Band bottom of a rectangular array of dots and antidots with plane group p2mg

A particle in the infinite continuum has H = −∇²/(4π²) + V. The cell is spanned by perpendicular vectors of lengths 1 and 0.8. With centres in fractional coordinates, V = 20 in discs of radius 0.15 centred at (1/4, 0.7) and (3/4, 0.3); V = −20 in discs of radius 0.07 centred at (0, 0) and (1/2, 0); and V = 0 elsewhere. Bound its least energy E₀.

Bounds are rounded outwards (lower ones down, upper ones up), and each term in a sum's upper bound is rounded up. Percentage widths come from the printed numbers.

The discs fill f = 2×π×0.15²/0.8 ≈ 0.176715 and 2×π×0.07²/0.8 ≈ 0.038485 of the cell. So ⟨V⟩ ≈ 2.7646, its variance is σ² ≈ 78.437, and −20 ≤ E₀ ≤ 2.77. Wave vectors are listed in the reciprocal basis, so exp(2πi G·r) is periodic for integers G = (h, j), and |G|² = h² + 1.5625j². The ground state is periodic, and every wave but the constant has kinetic energy t = |G|² ≥ 1. Temple's bound fails, since 1 − 20 doesn't exceed ⟨V⟩. Capping all those t at 1 lowers H to 1 + V minus the projector on the constant. So E is a lower bound if 1 + V − E is positive, with harmonic mean at least 1. At E = −19.05 that mean is 1/(0.176715/40.05 + 0.038485/0.05 + 0.7848/20.05) ≈ 1.230.

The Fourier coefficients are V(G) = Σ V f F S, where F = 2J₁(x)/x at x = 2π|G| × radius, and S is the mean of exp(−2πi G·r) over the centres. Let w sum |V(G)|² over a set of equivalent G, so that by Parseval the w total σ². Among the first shells, it vanishes for (1, 0) and (3, 0). Off the constant, H ≥ t − 20, so by the Schur complement any E below −19 with Σ w/(t − 20 − E) ≤ ⟨V⟩ − E is a lower bound. Try E = −19.81, with F and w calculated from unrounded values:

G | count | t | x | F | S | w | w/(t − 0.19) ≤
(0, 1) | 2 | 1.5625 | 1.18, 0.55 | 0.836, 0.963 | −0.309, 1 | 5.473 | 3.988
(1, 1) | 4 | 2.5625 | 1.51, 0.70 | 0.741, 0.939 | 0.951, 0 | 24.83 | 10.466
(2, 0) | 2 | 4 | 1.88, 0.88 | 0.617, 0.906 | −1, 1 | 16.567 | 4.349
(2, 1) | 4 | 5.5625 | 2.22, 1.04 | 0.497, 0.871 | 0.309, 1 | 0.0652 | 0.013
(0, 2) | 2 | 6.25 | 2.36, 1.10 | 0.449, 0.856 | −0.809, 1 | 7.555 | 1.247
(1, 2) | 4 | 7.25 | 2.54, 1.18 | 0.384, 0.835 | −0.588, 0 | 2.55 | 0.362

The remaining 21.397, or 27% of σ², has t ≥ 10.25 and adds at most 2.127. The total, 22.552, is under ⟨V⟩ − E ≥ 22.574, so E₀ ≥ −19.81, which is worse than −19.05.

Now keep all waves below t = Λ, and write [g] for a function's matrix in them. Schur's bound subtracts ([V²] − [V]²)/(Λ − 20 − E) from [V]. Capping the kinetic energy at Λ replaces [V] by [1/(Λ + V − E)]⁻¹ − Λ + E, since a positive g is at least [1/g]⁻¹. Either way, E is a lower bound if t plus that matrix has no eigenvalue below E.

waves | Λ | Ritz (upper) | Schur | capped | width/(⟨V⟩ − E₀) | time
1 | 1 | 2.77 | −22.15 | −19.05 | 201% | 5 ms
9 | 4 | −1.81 | −20.26 | −16.46 | 135% | 8 ms
23 | 10.25 | −3.72 | −17.36 | −12.58 | 82% | 10 ms
71 | 29 | −7.11 | −10.61 | −9.04 | 18% | 18 ms
199 | 80.6 | −8.03 | −8.33 | −8.30 | 2.5% | 70 ms
603 | 239 | −8.089 | −8.142 | −8.139 | 0.46% | 0.6 s

So −8.139 ≤ E₀ ≤ −8.089. The table's percentages take ⟨V⟩ − E₀ as 10.8536. From 71 waves on, the width falls about as Λ^−1.7. The Ritz state has kinetic energy 6.5, and 0.018% and 73% of its weight in the two sets of discs, which fill 18% and 3.8%.

Second-order perturbation theory has Σw/t ≈ 3.503 + 9.690 + 4.142 + 0.012 + 1.209 + 0.352, plus at most 2.088. Its energy, in [−18.24, −16.14], is provably too low.

At other strengths:

V scaled by | ⟨V⟩ | capped, one wave | E₀ from 199 waves
−1 | −2.76 | −19.19 | [−15.851, −15.788]
0.25 | 0.69 | −4.05 | [−0.172, −0.162]
1 | 2.76 | −19.05 | [−8.30, −8.03]
4 | 11.06 | −79.04 | [−62.6, −60.7]